Gap of an XYZ ferromagnet at its factorizing field on the checkerboard lattice

Spins ½ sit on the checkerboard lattice (each site has 4 axial bonds and 2 diagonal bonds). H sums a term h over the bonds: P + 3Q on axial bonds and P + Q on diagonal bonds, where P projects on |↑↑⟩ − 2|↓↓⟩ and Q on the singlet. Bound the least nonzero level Δ in the limit of large tori.

All bounds are rounded outwards (lower ones down, upper ones up). The percentage width comes from the printed bounds.

In Pauli matrices, h = 1 − (19/20)XX′ − (11/20)YY′ − (1/2)ZZ′ − (3/20)(Z + Z′) on axial bonds and h = 1/2 − (9/20)XX′ − (1/20)YY′ − (3/20)(Z + Z′) on diagonal bonds. The two uniform products of |↑⟩ ± (√2/2)|↓⟩ have zero energy, and overlap by 1/3 per site.

Upper bounds. Call one ground state's spin 0 and the orthogonal spin 1. Then h on axial bonds gives 01 the energy 19/10 and 11 the energy 1/5, with amplitude −11/10 for 01 ↔ 10 and −√2/5 for 01 ↔ 11; h on diagonal bonds gives 01 the energy 9/10 and 11 the energy 1/5, with amplitude −1/10 for 01 ↔ 10 and −√2/5 for 01 ↔ 11. Waves of a few flips become orthogonal to both ground states on large tori. One flip spread evenly over all sites costs 4 × 4/5 + 2 × 4/5 = 24/5. The normalized uniform waves of one flip, two on axial bonds and two on diagonal bonds have the matrix [[24/5,−4/5,−2√2/5], [−4/5,15,−11√2/5], [−2√2/5,−11√2/5,86/5]], whose lowest level gives Δ ≤ 4.69. Bloch waves of all configurations within 1, 2 moves of one flip (8, 46 per cell, 0.05 s) give 4.69, 4.66, and 97.7% of the best one's weight is on single flips. Allowing up to 4 moves gains nothing in the first 3 digits.

Lower bounds come from H² ≥ γH. In H², products of disjoint bonds are ≥ 0, and adjacent ones obey {h,h′} ≥ −c(h + h′), with c set by the worse parity sector of three spins:
axial then axial, on ↓↑↑, ↑↓↑, ↑↑↓, ↓↓↓: h + h′ = [[17,−15,0,−4], [−15,30,−15,0], [0,−15,17,−4], [−4,0,−4,16]]/10, {h,h′} = [[60,−255,241,−92], [−255,450,−255,120], [241,−255,60,−92], [−92,120,−92,128]]/100, c = 181/170
axial then diagonal, on ↓↑↑, ↑↓↑, ↑↑↓, ↓↓↓: h + h′ = [[17,−15,0,−4], [−15,20,−5,0], [0,−5,7,−4], [−4,0,−4,16]]/10, {h,h′} = [[60,−105,91,−92], [−105,150,−85,80], [91,−85,20,−52], [−92,80,−52,128]]/100, c = 0.5162 ≤ 0.517
diagonal then diagonal, on ↑↑↑, ↓↓↑, ↓↑↓, ↑↓↓: h + h′ = [[4,−4,0,−4], [−4,13,−5,0], [0,−5,10,−5], [−4,0,−5,13]]/10, {h,h′} = [[8,−28,40,−28], [−28,80,−65,41], [40,−65,50,−65], [−28,41,−65,80]]/100, c = 3/10
Also h ≤ h² ≤ 3h on axial bonds and h² = h on diagonal bonds. So the weakest bonds, the axial ones, are left with γ = 1 − 4 × 0.517 − 6 × 181/170 ≈ −7.5, which proves nothing.

Knabe's argument squares the star of bonds at each site, which counts each adjacent pair once and each h² twice. The star of 6 has gap ≥ 0.865. Then the weakest bonds, the axial ones, are left with γ = 0.865 + 0.865 − 3 ≈ −1.3, which proves nothing.
The triangles of bonds have gap 7/5. Square each instead, correct the count of h², and pay c for the adjacent pairs left over. Then the weakest bonds, the axial ones, are left with γ = 2 × 7/5 − 3 − 2 × 0.517 − 4 × 181/170 ≈ −5.5, which proves nothing.

A semidefinite program instead splits H² − γH, sharing out its nearby products and each P and Q among clusters so that every cluster's operator is ≥ 0:
clusters added | shapes so far | unknown weights | Δ ≥ | seconds
three connected sites | 5 | 14 | fails (≈ −0.79) | 0.02
a site with its neighbours and all their mutual bonds | 6 | 44 | 2.44 | 0.2
loops of 3, 4 and 8 sites | 8 | 58 | 3.43 | 0.9
all connected sets of 4 | 23 | 198 | 3.43 | 1
all connected sets of 5 | 78 | 1101 | 4.13 | 5
Without the products of disjoint bonds, the last row would give 1.69.

So 4.13 ≤ Δ ≤ 4.66, a width of 11% of the upper bound.